A one-dimensional cluster A₄B with contact forces

The real line holds four bosons A of mass 4 and one particle B of mass 5. H = Σpᵢ²/2mᵢ + Σgᵢⱼδ(xᵢ − xⱼ) over ten pairs (ħ = 1), where g(AA) = −2 and g(AB) = −1. Is A₄B stable, and where is the bottom E of its spectrum?

Decimal bounds, including those on the margin of stability, are rounded outwards (lower ones down, upper ones up). Percentages come from the printed bounds.

A pair of reduced mass μ has the cusp exp(−κ|x|), with κ = −μg: κ(AA) = 2 × 2 = 4 and κ(AB) = 1 × 20/9 = 20/9. So A₂ is bound at −½ × 4 × 2 = −4 and AB is bound at −½ × 20/9 × 1 = −10/9.

Hall–Post: the internal kinetic energy is the sum of the pairs' relative ones with weights (mᵢ + mⱼ)/21, and each weight divides that pair's energy. That gives E ≥ −6 × 4/(8/21) − 4 × (10/9)/(3/7) = −1981/27 ≥ −73.3704.

Barta: E is at least the least Hψ/ψ of any positive ψ. The product ψ of the ten cusps cancels every δ, and decays in each gap at the rate a = Σκ of the pairs spanning it. With vᵢ = −∂ᵢ ln ψ/mᵢ, the three orderings up to reflection have
ordering | a | v | Hψ/ψ = −Σ½mv² | probability
AAAAB | 128/9, 184/9, 56/3, 80/9 | −32/9, −14/9, 4/9, 22/9, 16/9 | −2048/81 − 392/81 − 32/81 − 968/81 − 640/81 = −1360/27 | 368/703
AAABA | 128/9, 184/9, 56/3, 128/9 | −32/9, −14/9, 4/9, 8/9, 32/9 | −2048/81 − 392/81 − 32/81 − 160/81 − 2048/81 = −520/9 | 230/703
AABAA | 128/9, 184/9, 184/9, 128/9 | −32/9, −14/9, 0, 14/9, 32/9 | −2048/81 − 392/81 − 392/81 − 2048/81 = −4880/81 | 105/703
The least value, in AABAA, proves E ≥ −4880/81 ≥ −60.2470. The probabilities go as 1/Πa, halved for AABAA with no separate mirror image, and averaging gives E ≤ −9280/171 ≤ −54.2690.

The v need not be a gradient. Squaring ∂ᵢ + mᵢvᵢ proves E ≥ −max Σ½mv² whenever the separation speeds of two neighbours, before and after their exchange, add up to at least −2g: 4 for AA and 2 for AB. The optimum rounds to this, with v reversed and negated in mirror images.
ordering | v | Σ½mv²
AAAAB | −3.66, −1.66, 0.34, 2.34, 2.1 | 54.5098
AAABA | −3.54, −1.54, 0.46, 1.05, 3.29 | 54.63405
AABAA | −3.41, −1.41, 0, 1.41, 3.41 | 54.4648
In AAAAB, for instance, AA has 2 × 2 = 4 and AB has −0.24 + 2.24 = 2 with AAABA. Hence E ≥ −54.63405.

For an upper bound, let the rate in a gap depend freely on the two groups that it separates: a = 14.1 for A–A₃B, 10.1 for B–A₄, 20.5 for A₂–A₂B and 19.1 for AB–A₃.
ordering | probability | v | Σ½mv² | contacts Σga
AAAAB | 0.4878 | −3.525, −1.6, 0.35, 2.25, 2.02 | 50.54 | −28.2 − 41 − 38.2 − 10.1 = −117.5
AAABA | 0.3494 | −3.525, −1.6, 0.35, 1, 3.525 | 57.57 | −28.2 − 41 − 19.1 − 14.1 = −102.4
AABAA | 0.1628 | −3.525, −1.6, 0, 1.6, 3.525 | 59.94 | −28.2 − 20.5 − 20.5 − 28.2 = −97.4
The unrounded entries give E ≤ −54.4247, and sums of 3, 8 and 24 such functions, with identical particles told apart and then symmetrized, give −54.4579, −54.4736 and −54.4778 (7.4 s).

Against E ≤ −54.4778, relative gaps are 35% for Hall–Post, 11% for Barta and 0.13% for the unrounded v, whose bound is −54.5474 (10 ms). Uncertified, the optimum's multipliers (and the trial state) give probability 0.458 (0.476) to AAAAB, 0.367 (0.356) to AAABA and 0.175 (0.168) to AABAA, while ⟨δ⟩ is 7.16 (7.15) for AA and 5.79 (5.78) for AB.

The same bound on the fragments gives thresholds of −40 for B + A₄, at least −24.3874 for A + A₃B, −154/9 for AB + A₃ and at least −11.9085 for A₂ + A₂B. So A₄B is stable, by at least 14.4778 and at most 14.5474, against B + A₄.